Barta bounds for the 4dδ level of CB¹⁰⁺ at R = 3

An electron in ℝ³ has H = −½Δ − 6/r_A − 5/r_B in atomic units, with A and B fixed 3 apart. With ξ = (r_A+r_B)/3 and η = (r_B−r_A)/3, 4dδ is ρ²e^(2iφ)f(ξ)g(η), in cylindrical ρ and φ, where f has one node and g has no node. We enclose its energy E without any integral.

Bounds are rounded outwards (lower ones down, upper ones up). Gaps come from the printed bounds.

For E = −(2/9)p², 2r_Ar_B(H−E) acts on fg as the sum of
X = −(ξ²−1)∂² − 6ξ∂ + p²(ξ²−1) − 33ξ and Y = −(1−η²)∂² + 6η∂ + p²(1−η²) − 3η.
X's second eigenvalue α and Y's lowest β grow with p and cancel at 4dδ, so α + β ≥ 0 at some p proves E ≥ −(2/9)p². Barta's inequality, applied between the nodes, keeps them within the ranges of Xf/f and Yg/g for trial functions with the right numbers of nodes. These ratios have poles unless Xf and Yg vanish at the nodes.

From below, take p = 3.275, t = (ξ−1)/(ξ+1) in [0,1), and f = (ξ+1)^(2.04) e^(−3.275ξ)h(t). Then Xf/f has the term (6.55×5.04 − 33)ξ ≥ 0.012, and the rest is −19.482 − 8.2416t − [t(1−t)²h″ + (3 − 11.02t − 5.08t²)h′]/h. Put h = (t−0.249)exp(∫v dt) with v = ℓ + (t−0.249)(−0.03), where ℓ ≈ 0.2099 has the least degree that makes Xf vanish at 0.249. That makes the rest
−8.0858 + 0.1011t + 0.2812t² − 0.1366t³ + 0.0148t⁴ − 0.0009t⁵,
which runs from −8.0858 at t = 0 to −7.8261 at 1. Adding the ξ term's 0.012, α ≥ −8.074.
Put g = exp(∫v dη) with v = 0.71 + 1.57η. Then Yg/g = 10.7256 − 3η − 10.7256η² − (1−η²)(2.0741 + 2.2294η + 2.4649η²) + 6η(0.71 + 1.57η)
= 8.6515 − 0.9694η − 1.6964η² + 2.2294η³ + 2.4649η⁴,
whose turning and end values are 8.1600 at η = −1, 8.1364 at −0.93, 8.7647 at −0.22, 8.1727 at 0.48 and 10.6800 at 1. So β ≥ 8.136, α + β ≥ 0.062, and E ≥ −(2/9)(3.275)² ≥ −2.384. Here and below, coefficients are shown rounded, but each step and value uses the exact ones.

From above, take p = 3.23, and f = (ξ+1)^(2.1) e^(−3.23ξ)h(t). Then Xf/f has the term (6.46×5.1 − 33)ξ ≤ −0.054, and the rest is −19.866 − 8.61t − [t(1−t)²h″ + (3 − 10.72t − 5.2t²)h′]/h. Put h = (t−0.254)exp(∫v dt) with v = ℓ + (t−0.254)(−0.04), where ℓ ≈ 0.2064 has the least degree that makes Xf vanish at 0.254. That makes the rest
−8.7048 − 0.1740t + 0.1558t² − 0.1712t³ + 0.0205t⁴ − 0.0016t⁵,
which runs from −8.7048 at t = 0 to −8.8753 at 1. Adding the ξ term's −0.054, α ≤ −8.758.
Put g = exp(∫v dη) with v = 1 + 0.93η. Then Yg/g = 10.4329 − 3η − 10.4329η² − (1−η²)(1.93 + 1.86η + 0.8649η²) + 6η(1 + 0.93η)
= 8.5029 + 1.14η − 3.7878η² + 1.86η³ + 0.8649η⁴,
whose turning and end values are 2.5800 at η = −1, 8.5972 at 0.18, 8.2854 at 0.74 and 8.5800 at 1. So β ≤ 8.598, α + β ≤ −0.16, and E ≤ −(2/9)(3.23)² ≤ −2.318.

At p = 3.275, α's floor −8.074 becomes −14.40 with the node 0.249 at 0.239, −9.97 with the node 0.249 at 0.259 and −8.060 without the coefficient −0.03. At p = 3.275, β's floor 8.136 becomes 6.28 without the coefficient 0.71 and −1.26 without the coefficient 1.57. A floor can rise here because the certificate's numbers were rounded. Without (ξ+1)^(2.04), Xf/f would fall like −13.35ξ and give no bound.

Tuning p, the nodes and the polynomials in the two exponents, of the listed degrees in t and η, gives these bounds on E. It starts from a fit to the finite-difference results below. The slack is how far the floors lie under α and β at the true p.
degrees | lower | upper | gap/(−E) | slack under α, β | time
1, 0 | −3.46 | −2.20 | 54% | 0.02, 11 | 50 ms
1, 1 | −3.13 | −2.28 | 36% | 0.02, 8 | 60 ms
2, 2 | −2.374 | −2.333 | 1.7% | 0.002, 0.3 | 80 ms
2, 3 | −2.3563 | −2.3482 | 0.34% | 0.002, 0.04 | 60 ms
3, 4 | −2.3559 | −2.3516 | 0.18% | 9×10⁻⁶, 0.03 | 90 ms
4, 6 | −2.35401 | −2.35364 | 0.016% | 1×10⁻⁶, 0.003 | 90 ms
5, 8 | −2.353807 | −2.353781 | 0.0011% | <10⁻⁶, 0.0002 | 0.1 s

Finite differences, uncertified, give E ≈ −2.35380 and α = −β ≈ −8.390, with f vanishing at t ≈ 0.251. At degree 2, the best Yg/g touches its floor at −0.93 (weight 0.10) and 0.47 (weight 0.90), the weights being the Lagrange multipliers of the search for the highest floor. As a distribution these have ⟨η⟩ = 0.33 and ⟨η²⟩ = 0.29, against the true 0.26 and 0.23.